Ground state of 5 logarithmic charges on the real line beside 1 fixed charge

5 classical unit charges move on the real line, with the pair energy −ln|x − x′|. Each also has the energy U(x) = x²/2 − x − (3/2) ln|x|, from a displaced harmonic trap and a charge 3/2 fixed at 0. Find the lowest energy E₀, and how many charges lie on each side of 0.

Bounds, including the cost of any other n, are rounded outwards (lower ones down, upper ones up). Gaps come from the printed bounds.

With the order fixed, and the number n of charges left of 0, every term is convex, so the energy lies above its tangent plane and a stationary point is that sector's minimum. Following Stieltjes, let y = Π(x − x_i). The force on x_i from the other mobile charges is y″/(2y′), and must equal U′ = x − 1 − (3/2)/x. So xy″ + (−2x² + 2x + 3)y′ vanishes at all 5 zeros of y, and is a multiple of y. The leading power fixes the factor as −10x + λ, with λ still free.

Moving −10xy to the left leaves a tridiagonal eigenvalue problem for λ:
1 ↦ 10x
x ↦ 8x² + 2x + 3
x² ↦ 6x³ + 4x² + 8x
x³ ↦ 4x⁴ + 6x³ + 15x²
x⁴ ↦ 2x⁵ + 8x⁴ + 24x³
x⁵ ↦ 10x⁵ + 35x⁴
The leading minors of λ minus this matrix, by the three-term recursion, are
λ
λ² − 2λ − 30
λ³ − 6λ² − 86λ + 120
λ⁴ − 12λ³ − 140λ² + 816λ + 1980
λ⁵ − 20λ⁴ − 140λ³ + 2512λ² + 3708λ − 27360
λ⁶ − 30λ⁵ − 10λ⁴ + 4752λ³ − 11612λ² − 121560λ + 135000

The last has 6 real roots. Each gives a y with a different n, as isolating its zeros in interval arithmetic shows, so every sector is covered. Σx and E use the unrounded zeros.
λ | Σx | zeros | n | E, at least
−10.831 | 10.416 | 0.589, 1.264, 2.002, 2.809, 3.751 | 0 | −3.8180
−4.838 | 7.419 | −1.345, 0.904, 1.719, 2.579, 3.562 | 1 | −6.011486
1.05 | 4.475 | −1.725, −0.805, 1.351, 2.306, 3.347 | 2 | −5.5688
7.44 | 1.28 | −2.023, −1.171, −0.505, 1.912, 3.067 | 3 | −2.5294
14.609 | −2.304 | −2.289, −1.476, −0.837, −0.34, 2.638 | 4 | 3.3448
22.57 | −6.285 | −2.535, −1.75, −1.129, −0.626, −0.246 | 5 | 12.4406
Each sector attains its E, so −6.011486 ≤ E₀ ≤ −6.011485, with n = 1. Any other n costs at least 0.44 more. For n = 1, y ≈ x⁵ − 7.419x⁴ + 15.06x³ + 2.469x² − 30.97x + 19.20.

Cluster bounds, for comparison. Averaging over all subsets of m charges, E is 20/(m(m − 1)) times the mean energy of a subset in the weaker field tU, with t = (m − 1)/4. The same equation gives a subset's minimum. The last column is the gap per pair, relative to the unit coupling.
m | t | best positions | minimum | factor | lower bound | gap
2 | 1/4 | −1.244, 2.612 | −1.08729 | 10 | −10.873 | 49%
3 | 1/2 | −1.308, 1.498, 3.143 | −2.59416 | 10/3 | −8.648 | 26%
4 | 3/4 | −1.333, 1.102, 2.19, 3.402 | −4.26607 | 5/3 | −7.111 | 11%